H₆⁵⁺ as an even chain of six, lowest δ state: a lower bound from the local energy of a combination of Slater functions

An electron moves around these fixed nuclei, with positions (x, y, z) in bohr:
  1: charge 1 at (0, 0, −7)
  2: charge 1 at (0, 0, −4.2)
  3: charge 1 at (0, 0, −1.4)
  4: charge 1 at (0, 0, 1.4)
  5: charge 1 at (0, 0, 4.2)
  6: charge 1 at (0, 0, 7)
E is the lowest level that is odd in x and y. In atomic units, without the constant repulsion between the nuclei, H = −∇²/2 + V, where V is the sum over the nuclei of −(charge)/(distance from the nucleus). The lowest such state is χ = xy times a positive function, as it has no nodes beyond those that its symmetry forces. Since ∇²χ = 0, ∇²(χf) = χΔf, where Δf = ∇²f + 2∇χ·∇f/χ.
A variational calculation with many Gaussians gives E ≈ −0.8140 (computed). The task is to prove a lower bound without a basis set.

Terms that are alike share a coefficient, and are written as sums:
  Σ is over all the nuclei
  Σ_A is over nuclei 1 and 6
  Σ_B is over nuclei 2 and 5
  Σ_C is over nuclei 3 and 4
  Σ_K is over the pairs (1, 2) and (6, 5), 2.8 apart
  Σ_L is over the pairs (2, 3) and (5, 4), 2.8 apart
  Σ_M is over the pair (3, 4), 2.8 apart
Inside a sum, a is the electron's distance from the first nucleus and b from the second. So |∇a| = 1 and Δa = 6/a, and c = ∇a·∇b is the cosine of the angle between the directions to the two nuclei. Also r² = x² + y² + z².

For a positive function P, which may have cusps but no kink across a surface, the local energy of φ = χP is
  W = Hφ/φ = V − ΔP/(2P).
For any state ψ of this symmetry, integration by parts gives ⟨ψ|H − W|ψ⟩ = ∫|∇ψ − ψ∇φ/φ|²/2 ≥ 0, so E ≥ inf W (Barta's inequality). If P is a linear combination of fixed functions, W ≥ a given bound is one linear constraint on the coefficients for each point, so the best bound comes from linear programs, and needs no integrals. Only a few constraints are active. Adding a multiple of f to P changes W at the rate ((V − W)f − Δf/2)/P. The sum of these rates, weighted by the active constraints' Lagrange multipliers, is the rate at which the best bound starts to change, so it gives the coefficient's sign. The exception is an f that outgrows P far away, as a negative coefficient would then make P negative. Limits are for ε → 0⁺. Where W diverges, the constraint is that its leading coefficient is not negative, and the rates are those of that coefficient. The rates use the printed coefficients. Multipliers and optimized values are only computed. The multipliers add up to 1, apart from those where W diverges, and negligible ones are left out. “Proved” means that P > 0 and W ≥ the bound were verified for all configurations by interval arithmetic on boxes, with 1/r as a coordinate far away, and with each pole bounded through its coefficient. Proved bounds are rounded down, and the gaps and their percentages come from the bounds and E as printed.

Far away, W tends to −k²/2 if P falls off as exp(−kr), so the bound can only approach E if k ≤ √(−2E) ≈ 1.28. Start with equal orbitals on all the nuclei, P = Σ(exp(−1.1a)). At a nucleus, W has a pole with coefficient 3.3/P minus the charge. For one nucleus of each kind:
  nucleus 1: P ≈ 1.048, coefficient 2.149
  nucleus 2: P ≈ 1.094, coefficient 2.016
  nucleus 3: P ≈ 1.096, coefficient 2.011
No pole is negative, and E ≥ −0.928 is proved, which leaves a gap of 0.11 to the computed E. W is lowest at (4.2, 0, 0), 4.4 from nuclei 3 and 4, which is constraint (1).

Each new term comes from a scan of simple ones, with exponents and constants sized from the variational calculation. Every candidate in turn is added, with all the coefficients roughly optimized, and is set aside if that fails or makes them very large. One of the rest is picked by how close its bound comes to the computed E, with a penalty for a long formula. The other candidates shown are sampled afterwards, favouring those that gain, but leaving out any that beat it or nearly tie. Pairs of the candidates shown are tried too, though some may be skipped. A pair is kept only if it looks clearly better than those tried that include the term picked and have no tiny coefficient. The search also tries dropping a term that it added earlier. These tries are reported only when they are adopted.

Round 1. About 90 candidates are tried for a term βf, including these:
  f = r² exp(−1.1√(30 + r²)), Δf = (14 + 1.21r⁴/(30 + r²) + 1.1r⁴/((30 + r²)√(30 + r²)) − 12.1r²/√(30 + r²)) exp(−1.1√(30 + r²)). It outgrows P far away, so β ≥ 0.
  f = r² exp(−1.1√(10 + r²)), Δf = (14 + 1.21r⁴/(10 + r²) + 1.1r⁴/((10 + r²)√(10 + r²)) − 12.1r²/√(10 + r²)) exp(−1.1√(10 + r²)). It outgrows P far away, so β ≥ 0.
  f = Σ_C(a exp(−1.1a)), Δf = Σ_C((6/a − 8.8 + 1.21a) exp(−1.1a)). It outgrows P far away, so β ≥ 0.
  f = Σ_M(ab exp(−0.55a − 0.55b)), Δf = Σ_M((6a/b + 6b/a − 1.1a(4 + c) − 1.1b(4 + c) + 2c + 0.605ab(1 + c)) exp(−0.55a − 0.55b)). It outgrows P far away, so β ≥ 0.
With all the coefficients optimized again:
  f | rate at (1) | best β | bound
  r² exp(−1.1√(30 + r²)) | 0.058 | 0.091 | −0.925
  r² exp(−1.1√(10 + r²)) | 0.57 | 0.068 | −0.915
  Σ_C(a exp(−1.1a)) | 0.48 | 0.67 | −0.855
  Σ_M(ab exp(−0.55a − 0.55b)) | 1.6 | 0.097 | −0.884
Keep Σ_C(a exp(−1.1a)), so that P = Σ(exp(−1.1a)) + β Σ_C(a exp(−1.1a)).
With β = 0.7, E ≥ −0.856 is proved, which leaves a gap of 0.042.
At the optimum, the active constraint is:
  (1) (3.4, 0, 3.6), 3.5 from nucleus 5: multiplier 1

Round 2. About 90 candidates are tried for a term γf, including these:
  f = Σ_B(a exp(−1.1a)), Δf = Σ_B((6/a − 8.8 + 1.21a) exp(−1.1a)).
  f = Σ_K((b² − a²) exp(−2b)), Δf = Σ_K((12a²/b − 20b − 4a² + 8ac + 4b²) exp(−2b)).
  f = Σ_K(ab exp(−0.55a − 0.55b)), Δf = Σ_K((6a/b + 6b/a − 1.1a(4 + c) − 1.1b(4 + c) + 2c + 0.605ab(1 + c)) exp(−0.55a − 0.55b)). It outgrows P far away, so γ ≥ 0.
  f = Σ_A(a² exp(−1.1a)), Δf = Σ_A((14 − 11a + 1.21a²) exp(−1.1a)). It outgrows P far away, so γ ≥ 0.
  f = Σ_K(exp(−0.55a − 0.55b)), Δf = Σ_K((−3.3/a − 3.3/b + 0.605(1 + c)) exp(−0.55a − 0.55b)).
With all the coefficients optimized again:
  f | rate at (1) | best γ | bound
  Σ_B(a exp(−1.1a)) | 0.15 | 0.10 | −0.844
  Σ_K((b² − a²) exp(−2b)) | 0.050 | 0.042 | −0.853
  Σ_K(ab exp(−0.55a − 0.55b)) | 0.16 | 0.032 | −0.853
  Σ_A(a² exp(−1.1a)) | −0.042 | no gain (meaning under about 1% of what is left to gain)
  Σ_K(exp(−0.55a − 0.55b)) | 0.0010 | no gain
Keep Σ_B(a exp(−1.1a)), so that P = Σ(exp(−1.1a)) + β Σ_C(a exp(−1.1a)) + γ Σ_B(a exp(−1.1a)).
With γ = 0.1 and β = 0.69, E ≥ −0.844 is proved, which leaves a gap of 0.030.
At the optimum, the active constraints are:
  (1) (3.1, 0, 0), 3.4 from nuclei 3 and 4: multiplier 0.48
  (2) (3.2, 0, 3.2), 3.4 from nucleus 5: multiplier 0.43
  (3) (0, 0, 0), 1.4 from nuclei 3 and 4: multiplier 0.09

Round 3. About 90 candidates are tried for a term δf, including these:
  f = Σ_L(exp(−a − b)), Δf = Σ_L((−6/a − 6/b + 2 + 2c) exp(−a − b)).
  f = Σ_A(exp(−1.1a)), Δf = Σ_A((1.21 − 6.6/a) exp(−1.1a)).
  f = Σ_K(exp(−0.55a − 0.55b)).
  f = Σ_L(a exp(−1.1b)), Δf = Σ_L((6/a − 6.6a/b + 1.21a − 2.2c) exp(−1.1b)).
  f = Σ_L(b² exp(−1.1a)), Δf = Σ_L((14 − 6.6b²/a + 1.21b² − 4.4bc) exp(−1.1a)). It outgrows P far away, so δ ≥ 0.
  f = Σ_K(exp(−1.1a − 0.55b)), Δf = Σ_K((−6.6/a − 3.3/b + 0.3025(5 + 4c)) exp(−1.1a − 0.55b)).
With all the coefficients optimized again:
  f | rates at (1), (2), (3) | weighted sum | best δ | bound
  Σ_L(exp(−a − b)) | −0.0017, −0.0024, −0.0042 | −0.0022 | −0.37 | −0.8433
  Σ_A(exp(−1.1a)) | −0.0015, −0.010, −0.0015 | −0.0052 | −0.91 | −0.8392
  Σ_K(exp(−0.55a − 0.55b)) | −0.0045, −0.0055, −0.0064 | −0.0051 | −0.76 | −0.8405
  Σ_L(a exp(−1.1b)) | 0.074, −0.077, 1.0 | 0.092 | 0.060 | −0.8413
  Σ_L(b² exp(−1.1a)) | −0.18, −0.18, −0.14 | −0.18 | no gain
  Σ_K(exp(−1.1a − 0.55b)) | −0.00015, −0.0026, −0.00019 | −0.0012 | −0.96 | −0.8428
Keep Σ_A(exp(−1.1a)), so that P = Σ(exp(−1.1a)) + β Σ_C(a exp(−1.1a)) + γ Σ_B(a exp(−1.1a)) + δ Σ_A(exp(−1.1a)).
With δ = −0.9, γ = 0.04 and β = 0.7, E ≥ −0.84 is proved, which leaves a gap of 0.026.

Round 4. So far k = 1.1. Try other values in P = Σ(exp(−ka)) + β Σ_C(a exp(−ka)) + γ Σ_B(a exp(−ka)) + δ Σ_A(exp(−ka)), optimizing the coefficients for each:
  k = 0.91: −0.8913
  k = 1: −0.8650
  k = 1.1: −0.8392
  k = 1.2: −0.8651
So k stays at 1.1.

Round 5. About 90 candidates are tried for a term ηf, including these:
  f = Σ_L(exp(−0.55a − 0.55b)/(a + b)), Δf = Σ_L((−3.3/(a(a + b)) − 3.3/(b(a + b)) + 0.605(1 + c)/(a + b) − 6/(a(a + b)²) − 6/(b(a + b)²) + 2.2(1 + c)/(a + b)² + 4(1 + c)/(a + b)³) exp(−0.55a − 0.55b)).
  f = exp(−1.1√(10 + r²)), Δf = (1.21r²/(10 + r²) + 1.1r²/((10 + r²)√(10 + r²)) − 7.7/√(10 + r²)) exp(−1.1√(10 + r²)).
  f = Σ_L((b² − a²) exp(−2b)), Δf = Σ_L((12a²/b − 20b − 4a² + 8ac + 4b²) exp(−2b)).
  f = Σ_K((b − a) exp(−1.1b)), Δf = Σ_K((−6/a + 6/b − 6.6(b − a)/b + 2.2(c − 1) + 1.21(b − a)) exp(−1.1b)).
With all the coefficients optimized again:
  f | best η | bound
  Σ_L(exp(−0.55a − 0.55b)/(a + b)) | −0.40 | −0.8387
  exp(−1.1√(10 + r²)) | 2.0 | −0.8375
  Σ_L((b² − a²) exp(−2b)) | −0.026 | −0.8357
  Σ_K((b − a) exp(−1.1b)) | 0.047 | −0.8390
Keep Σ_L((b² − a²) exp(−2b)), so that P = Σ(exp(−1.1a)) + β Σ_C(a exp(−1.1a)) + γ Σ_B(a exp(−1.1a)) + δ Σ_A(exp(−1.1a)) + η Σ_L((b² − a²) exp(−2b)).
With η = −0.026, δ = −0.88, γ = 0.12 and β = 1, E ≥ −0.837 is proved, which leaves a gap of 0.023.
At the optimum, the active constraints are:
  (1) (2.7, 0, 0), 3.0 from nuclei 3 and 4: multiplier 0.568
  (2) (2.9, 0, 3.2), 3.1 from nucleus 5: multiplier 0.41
  (3) (0, 0, 2.7), 1.3 from nucleus 4: multiplier 0.02
  (4) (0, 0, 6.1), 0.90 from nucleus 6: multiplier 0.002
  (5) (ε, 0, 1.4), on nucleus 4: the coefficient of 1/ε in W, multiplier 0.002

Round 6. About 90 candidates are tried for a term ζf, including these:
  f = exp(−1.1√(10 + r²)).
  f = Σ_M(ab exp(−a − b)), Δf = Σ_M((6a/b + 6b/a − 8a − 8b + 2c + 2ab − 2ac − 2bc + 2abc) exp(−a − b)).
  f = Σ_K(exp(−1.1b)/(3 + a)), Δf = Σ_K((−6.6/(b(3 + a)) + 1.21/(3 + a) − 6/(a(3 + a)²) + 2.2c/(3 + a)² + 2/(3 + a)³) exp(−1.1b)).
  f = Σ_K(ab exp(−0.55a − 0.55b)). It outgrows P far away, so ζ ≥ 0.
With all the coefficients optimized again:
  f | rates at (1), (2), (3), (4), (5) | weighted sum | best ζ | bound
  exp(−1.1√(10 + r²)) | 0.0044, −0.0023, −0.0088, −0.0030, −0.016 | 0.0013 | 2.0 | −0.8343
  Σ_M(ab exp(−a − b)) | 0.016, −0.0058, −0.012, −0.0014, −0.35 | 0.0058 | 0.14 | −0.8354
  Σ_K(exp(−1.1b)/(3 + a)) | −0.0013, 0.00049, 0.0059, 0.12, −0.0040 | −0.00019 | no gain
  Σ_K(ab exp(−0.55a − 0.55b)) | −0.097, −0.050, −0.37, −4.1, −0.13 | −0.091 | no gain
Keep exp(−1.1√(10 + r²)), so that P = Σ(exp(−1.1a)) + β Σ_C(a exp(−1.1a)) + γ Σ_B(a exp(−1.1a)) + δ Σ_A(exp(−1.1a)) + η Σ_L((b² − a²) exp(−2b)) + ζ exp(−1.1√(10 + r²)).
With ζ = 2, η = −0.02, δ = −0.87, γ = 0.2 and β = 0.83, E ≥ −0.835 is proved, which leaves a gap of 0.021.

Round 7. About 90 candidates are tried for a term κf, including these:
  f = Σ_L(ab exp(−0.55a − 0.55b)), Δf = Σ_L((6a/b + 6b/a − 1.1a(4 + c) − 1.1b(4 + c) + 2c + 0.605ab(1 + c)) exp(−0.55a − 0.55b)). It outgrows P far away, so κ ≥ 0.
  f = Σ_K(a exp(−1.1b)), Δf = Σ_K((6/a − 6.6a/b + 1.21a − 2.2c) exp(−1.1b)).
  f = Σ_L(exp(−1.1a)/(3 + b)), Δf = Σ_L((−6.6/(a(3 + b)) + 1.21/(3 + b) − 6/(b(3 + b)²) + 2.2c/(3 + b)² + 2/(3 + b)³) exp(−1.1a)).
  f = Σ_L((a − b)² exp(−0.55a − 0.55b)), Δf = Σ_L((12(a − b)/a − 3.3(a − b)²/a − 12(a − b)/b − 3.3(a − b)²/b + 4(1 − c) + 0.605(1 + c)(a − b)²) exp(−0.55a − 0.55b)).
With all the coefficients optimized again:
  f | best κ | bound
  Σ_L(ab exp(−0.55a − 0.55b)) | no gain
  Σ_K(a exp(−1.1b)) | 0.14 | −0.8330
  Σ_L(exp(−1.1a)/(3 + b)) | 1.4 | −0.8337
  Σ_L((a − b)² exp(−0.55a − 0.55b)) | −0.29 | −0.8232
Keep Σ_L((a − b)² exp(−0.55a − 0.55b)), so that P = Σ(exp(−1.1a)) + β Σ_C(a exp(−1.1a)) + γ Σ_B(a exp(−1.1a)) + δ Σ_A(exp(−1.1a)) + η Σ_L((b² − a²) exp(−2b)) + ζ exp(−1.1√(10 + r²)) + κ Σ_L((a − b)² exp(−0.55a − 0.55b)).
With κ = −0.3, ζ = 10, η = −0.09, δ = −0.8, γ = 0.205 and β = 0.55, E ≥ −0.8235 is proved, which leaves a gap of 0.0095.

In all, P = Σ(exp(−1.1a)) + 0.55 Σ_C(a exp(−1.1a)) + 0.205 Σ_B(a exp(−1.1a)) − 0.8 Σ_A(exp(−1.1a)) − 0.09 Σ_L((b² − a²) exp(−2b)) + 10 exp(−1.1√(10 + r²)) − 0.3 Σ_L((a − b)² exp(−0.55a − 0.55b))
gives E ≥ −0.8235. The gap is 1.2% of the binding energy, −E.